Two-sided bounds for a Dirac particle in the Tietz potential

In the continuum in three dimensions (ħ = c = 1, unit mass), the radial Dirac equations are G′ + κG/r = (1 + E − V)F and F′ − κF/r = (1 − E + V)G, with V = −0.8/(r(1 + 0.02r)²). The less singular solution is taken at r = 0. Bound the lowest level above −1 for κ = −1 (1s1/2), κ = −2 (2p3/2) and κ = 1 (2p1/2). Errors are relative to the binding energy 1 − E.

Bounds are rounded outwards (lower ones down, upper ones up). Errors come from the printed numbers.

Eliminating F shows that Q = ∫[(G′ + κG/r)²/(1 + E − V) + (1 − E + V)G²] dr vanishes on an eigenfunction. Its denominator is positive for E > −1, as V ≤ 0. Completing the square with any guess y(r) for −F/G gives Q ≥ ∫(1 + y²)(L − E)G² dr, where L = V + (1 − y² + y′ − 2κy/r)/(1 + y²). So E ≥ inf L. Since Q falls as E rises, any G with Q < 0 at a trial energy under 1 puts a level below it (Talman's minimax). Averages are taken in G². From a simple start, and with coefficients from convex optimization, each step adds the term that does best and can be rounded and proved in interval arithmetic, with near ties going to the shorter formula. A few of the others, picked by rank, are compared with it, using unrounded and uncertified optima. The tables give L at a few radii, the lower bound's error, and the time to round and prove it. Errors are measured from the middle of a validated node count's interval.

Take κ = −1 (1s1/2). As V ≥ −0.8/r, E ≥ √(1 − 0.8²) ≥ 0.600 (8.3%).
1. With y = 0.5, L = V + (0.75 + 1/r)/1.25 ≥ 0.6, tightest at r = ∞.
2. Adding r/(5 + r) removes 91% of the error. That gain would be 99% as large with e^(−0.2r) and 23% with r/√(0.04 + r²). With y = 0.503 − 0.026r/(5 + r), y′ + 2y/r = 1.006/r − 0.026(15 + 2r)/(5 + r)² and L ≥ 0.6281, tightest at r ≈ 0.69.
3. Adding r e^(−0.2r) removes 98% of the error. That gain would be 93% as large with r/(25 + r²) and 36% with r/(0.04 + r²). With y = 0.50002 − 0.0242r/(5 + r) + 0.004012r e^(−0.2r), y′ + 2y/r = 1.00004/r − 0.0242(15 + 2r)/(5 + r)² + 0.0008024(15 − r)e^(−0.2r) and L ≥ 0.630693, tightest at r ≈ 0.26 and 1.7.
4. Adding r/√(4 + r²) removes 45% of the error. That gain would be 39% as large with r/(4 + r²) and 6.7% with r/(0.0025 + r²). With y = 0.5 − 0.023r/(5 + r) + 0.0047r e^(−0.2r) − 0.001636r/√(4 + r²), y′ + 2y/r = 1/r − 0.023(15 + 2r)/(5 + r)² + 0.00094(15 − r)e^(−0.2r) − 0.003272(6 + r²)/(4 + r²)^(3/2) and L ≥ 0.630716, tightest at r ≈ 0.42 and 2.3.
A node count gives 0.63074451 < E < 0.63074452.
step | L(0.1) | L(0.5) | L(1.2) | L(2.3) | L(4) | error | time
1 | 0.632 | 0.632 | 0.631 | 0.630 | 0.629 | 8.3% | 20 ms
2 | 0.6485 | 0.6285 | 0.6291 | 0.6324 | 0.6361 | 0.72% | 70 ms
3 | 0.630756 | 0.630706 | 0.630704 | 0.630729 | 0.631281 | 0.014% | 0.2 s
4 | 0.630728 | 0.630718 | 0.630736 | 0.630717 | 0.631035 | 0.0077% | 0.3 s
G = r e^(−1.1r) has ⟨V⟩ ≈ −0.84925 and ⟨1.1²/(1.661 − V)⟩ ≈ 0.50976, whose sum is below −0.339, so E ≤ 0.661 (8.2%). G = r^0.6 e^(−0.798r) has ⟨V⟩ ≈ −1.0332568757 and ⟨(0.4/r + 0.798)²/(1.630745 − V)⟩ ≈ 0.6640014120, whose sum is below −0.369255, so E ≤ 0.630745 (0.00013%). The Schrödinger equation gives about 0.7103, rest mass included, which these bounds exclude even without the node count.

Take κ = −2 (2p3/2). As V ≥ −0.8/r, E ≥ √(1 − (0.8/2)²) ≥ 0.9165 (48%).
1. With y = 0.21, L = V + (0.9559 + 0.84/r)/1.0441 ≥ 0.9155, tightest at r = ∞.
2. Adding 1/(20 + r) removes 98% of the error. That gain would be 99% as large with e^(−0.05r). With y = 0.1708 + 0.83/(20 + r), y′ + 4y/r = 0.6832/r + 0.83(80 + 3r)/(r(20 + r)²) and L ≥ 0.94324, tightest at r ≈ 4.5.
3. Adding e^(−0.1r) removes 98% of the error. That gain would be 99.5% as large with r e^(−0.05r). With y = 0.162 + 1.394/(20 + r) − 0.022755e^(−0.1r), y′ + 4y/r = 0.648/r + 1.394(80 + 3r)/(r(20 + r)²) + 0.0022755(r − 40)e^(−0.1r)/r and L ≥ 0.9437209, tightest at r ≈ 3.2 and 8.9.
A node count gives 0.94373098 < E < 0.94373099.
step | L(1) | L(3.2) | L(5.6) | L(8.9) | L(10) | error | time
1 | 0.9511 | 0.9461 | 0.9437 | 0.9411 | 0.9404 | 50% | 20 ms
2 | 0.95019 | 0.94349 | 0.94333 | 0.94394 | 0.94414 | 0.87% | 90 ms
3 | 0.943992 | 0.9437212 | 0.9437276 | 0.9437210 | 0.9437233 | 0.018% | 0.2 s
G = r² e^(−0.42r) has ⟨V⟩ ≈ −0.1408110 and ⟨0.42²/(1.94396 − V)⟩ ≈ 0.0847709, whose sum is below −0.05604, so E ≤ 0.94396 (0.41%). G = r^1.81 e^(−0.384r) has ⟨V⟩ ≈ −0.142568672 and ⟨(0.19/r + 0.384)²/(1.9437333 − V)⟩ ≈ 0.086301903, whose sum is below −0.0562667, so E ≤ 0.9437333 (0.0041%).

Take κ = 1 (2p1/2).
1. With y = −2 + 2.17r/(0.5 + r), y′ − 2y/r = 4/r − 4.34(1 + 4r)/(1 + 2r)² and L ≥ 0.9024, tightest at r ≈ 2.8.
2. Adding e^(−0.5r) removes 84% of the error. That gain would be 95% as large with r/(1 + r²). With y = −1.73 + 1.897r/(0.5 + r) − 0.27e^(−0.5r), y′ − 2y/r = 3.46/r − 3.794(1 + 4r)/(1 + 2r)² + 0.135(4 + r)e^(−0.5r)/r and L ≥ 0.9196, tightest at r ≈ 1.5 and 5.0.
3. Adding r/(0.2 + r) removes 75% of the error. That gain would be 88% as large with e^(−5r). With y = −1.66 + 2.88r/(0.5 + r) − 0.099e^(−0.5r) − 1.0196r/(0.2 + r), y′ − 2y/r = 3.32/r − 5.76(1 + 4r)/(1 + 2r)² + 0.0495(4 + r)e^(−0.5r)/r + 5.098(1 + 10r)/(1 + 5r)² and L ≥ 0.92205, tightest at r ≈ 1.5 and 4.4.
A node count gives 0.922875 < E < 0.922876.
step | L(0.5) | L(1.9) | L(3.9) | L(6.7) | L(10) | error | time
1 | 1.1028 | 0.9113 | 0.9066 | 0.9216 | 0.9321 | 27% | 70 ms
2 | 0.9709 | 0.9205 | 0.9204 | 0.9211 | 0.9279 | 4.2% | 0.2 s
3 | 0.92371 | 0.92222 | 0.92209 | 0.92306 | 0.92585 | 1.1% | 0.4 s
G = r² e^(−0.55r) has ⟨V⟩ ≈ −0.191815 and ⟨(3/r − 0.55)²/(1.9301 − V)⟩ ≈ 0.121903, whose sum is below −0.0699, so E ≤ 0.9301 (9.4%). G = r^1.12 e^(−0.355r) has ⟨V⟩ ≈ −0.2253613 and ⟨(2.12/r − 0.355)²/(1.92352 − V)⟩ ≈ 0.1488746, whose sum is below −0.07648, so E ≤ 0.92352 (0.84%).

Without the node counts, the best bounds above put E(−2) − E(−1) between 0.312975 and 0.313018, and E(1) − E(−2) between −0.0217 and −0.0202, which fixes the sign of this spin–orbit splitting.